Two-dimensional H in a strip of width 2, odd in x: finding a lower bound with a short, complete proof

An electron moves in the xz plane at distance r from a charge 1 fixed at the origin, and at distance ρ from the z axis. A hard wall confines it to ρ ≤ 1. E is the lowest level that is odd in x. In atomic units
  H = −∇²/2 + V, with V = −1/r.
A large variational calculation gives E ≈ 3.63280 (computed). The task is to prove a lower bound without a basis set.

The configurations are 0 ≤ ρ ≤ r with ρ ≤ 1. The lowest state is unique and has no nodes beyond those that its symmetry forces, so it is χ times a function of r and ρ², where χ = x. As ∇²χ = 0, ∇²(χf) = χΔf, where Δf = ∇²f + 2∇χ·∇f/χ. Then, off the axis,
  |∇r|² = 1, |∇ρ|² = 1, ∇r·∇ρ = ρ/r, Δr = 3/r, Δρ = 2/ρ.

The local energy of φ = χ exp(−S) is
  W = Hφ/φ = V + ΔS/2 − |∇S|²/2.
For any state ψ of this form, integration by parts gives ⟨ψ|H − W|ψ⟩ = ∫|∇ψ − ψ∇φ/φ|²/2 ≥ 0, so E ≥ inf W (Barta's inequality). Here S must be finite inside the region. It may have cusps, but no kink across a line, which would add a delta function to W. To be checked by hand, the proof must be short, so allow at most 25 terms in the numerator of W minus a constant, as one fraction in r and ρ. Limits are for ε → 0⁺. Proved bounds are rounded outwards.

A beam search adds simple terms to S one at a time, within that limit, with constants sized from the variational calculation. At each step it keeps up to three forms of S, judged by their gap to the computed E and the length of the numerator, and in all it tries about 90. The steps below retrace the start of the winning form, and show in hindsight that all but the last fall short of the final bound. Each new term is compared with others that are picked afterwards, from those that do clearly worse, or from the best few of those that are too long for the search.

Start with S = αr + β ln(1 − ρ²), for which
  W = (3α − 2)/(2r) − α²/2 − 3β/(1 − ρ²) + 2αβρ²/(r(1 − ρ²)) − 2(β² + β)ρ²/(1 − ρ²)².
A search over simple configurations finds a few that bound inf W from above.
  At r = 1 − ε, ρ = 1 − ε (at the wall, perpendicular to the axis), ε²W tends to C₁ = −β²/2 − β/2, which must not be negative.
  At r = 1/ε, ρ = 0 (far away, along the axis), W tends to W₁ = −α²/2 − 3β.
So inf W ≤ W₁ + 6C₁ = −α²/2 − 3β² − 6β = 3 − α²/2 − 3(β + 1)². Whatever the coefficients, that is at most 3.

Some candidates for a term γf, with all the coefficients optimized (computed):
  f | terms in the numerator | best γ | inf W
  ln(0.2 + r² − ρ²) | 24 | 0.014 | 2.77
  rρ²/(2 + r) | 26 | 0.79 | 3.37
  rρ²/(1 + r²) | 41 | 0.69 | 2.78
  ρ² | 8 | 0.16 | 3.13
  ρ⁴/r³ | 21 | no gain (meaning under about 1% of what is left to gain)
  ρ⁶ | 14 | no gain
The winning form has f = ρ², for which Δf = 6, so that S = αr + β ln(1 − ρ²) + γρ².
The winning form has one more term, ρ⁴, which raises inf W to about 3.26 (computed). But no short proof is found beyond this step, so stop here.
This step's optimum has α ≈ 0.825, β ≈ −1.00 and γ ≈ 0.157. To leave room to round the coefficients, aim for E ≥ 3.1. The best bound proved along the way is E ≥ 3.2, with S = 11r/15 − 29 ln(1 − ρ²)/30 + ρ²/5 + 2ρ⁴/15, but its proof is not short enough to check by hand.

Round the coefficients to fractions one at a time, optimizing the rest again. Repeat with larger denominators, and keep the shortest proof found. With S = 4r/5 − ln(1 − ρ²) + ρ²/5,
  ∂S/∂r = 4/5
  ∂S/∂ρ = 2ρ/5 + 2ρ/(1 − ρ²) = 2ρ(6 − ρ²)/(5(1 − ρ²))
  ΔS = 12/(5r) + 6/5 + 6/(1 − ρ²) + 4ρ²/(1 − ρ²)²
Multiply W − 3.1 by D = 50r(1 − ρ²)², which is positive, one part at a time:
  D(V − 3.1) = −50 − 155r + 100ρ² + 310rρ² − 50ρ⁴ − 155rρ⁴
  DΔS/2 = 60 + 180r − 120ρ² − 110rρ² + 60ρ⁴ + 30rρ⁴
  D|∇S|²/2 = 16r(1 − ρ²)² + 16ρ²(1 − ρ²)(6 − ρ²) + 4rρ²(6 − ρ²)²
    = 16r + 96ρ² + 112rρ² − 112ρ⁴ − 32rρ⁴ + 16ρ⁶ + 4rρ⁶
  N = D(W − 3.1) = 10 + 9r − 116ρ² + 88rρ² + 122ρ⁴ − 93rρ⁴ − 16ρ⁶ − 4rρ⁶
Put r = ρ + v, with 0 ≤ ρ ≤ 1 and v ≥ 0. Then
  N = 10 + 9ρ + 9v − 116ρ² + 88ρ³ + 88ρ²v + 122ρ⁴ − 93ρ⁵ − 93ρ⁴v − 16ρ⁶ − 4ρ⁷ − 4ρ⁶v
    = 2(1 − 3ρ²)²(1 − ρ)(5 + ρ) + 3ρ(1 − ρ²)(3 − 5ρ)²/2 + ρ(1 − ρ)³(7 + 3ρ + 20ρ² + 8ρ³)/2 + v(1 − ρ²)(9 + 97ρ² + 4ρ⁴)
In the final forms, every term is a product of squares and of factors that are nonnegative in the allowed ranges, so W ≥ 3.1 everywhere, and E ≥ 3.1.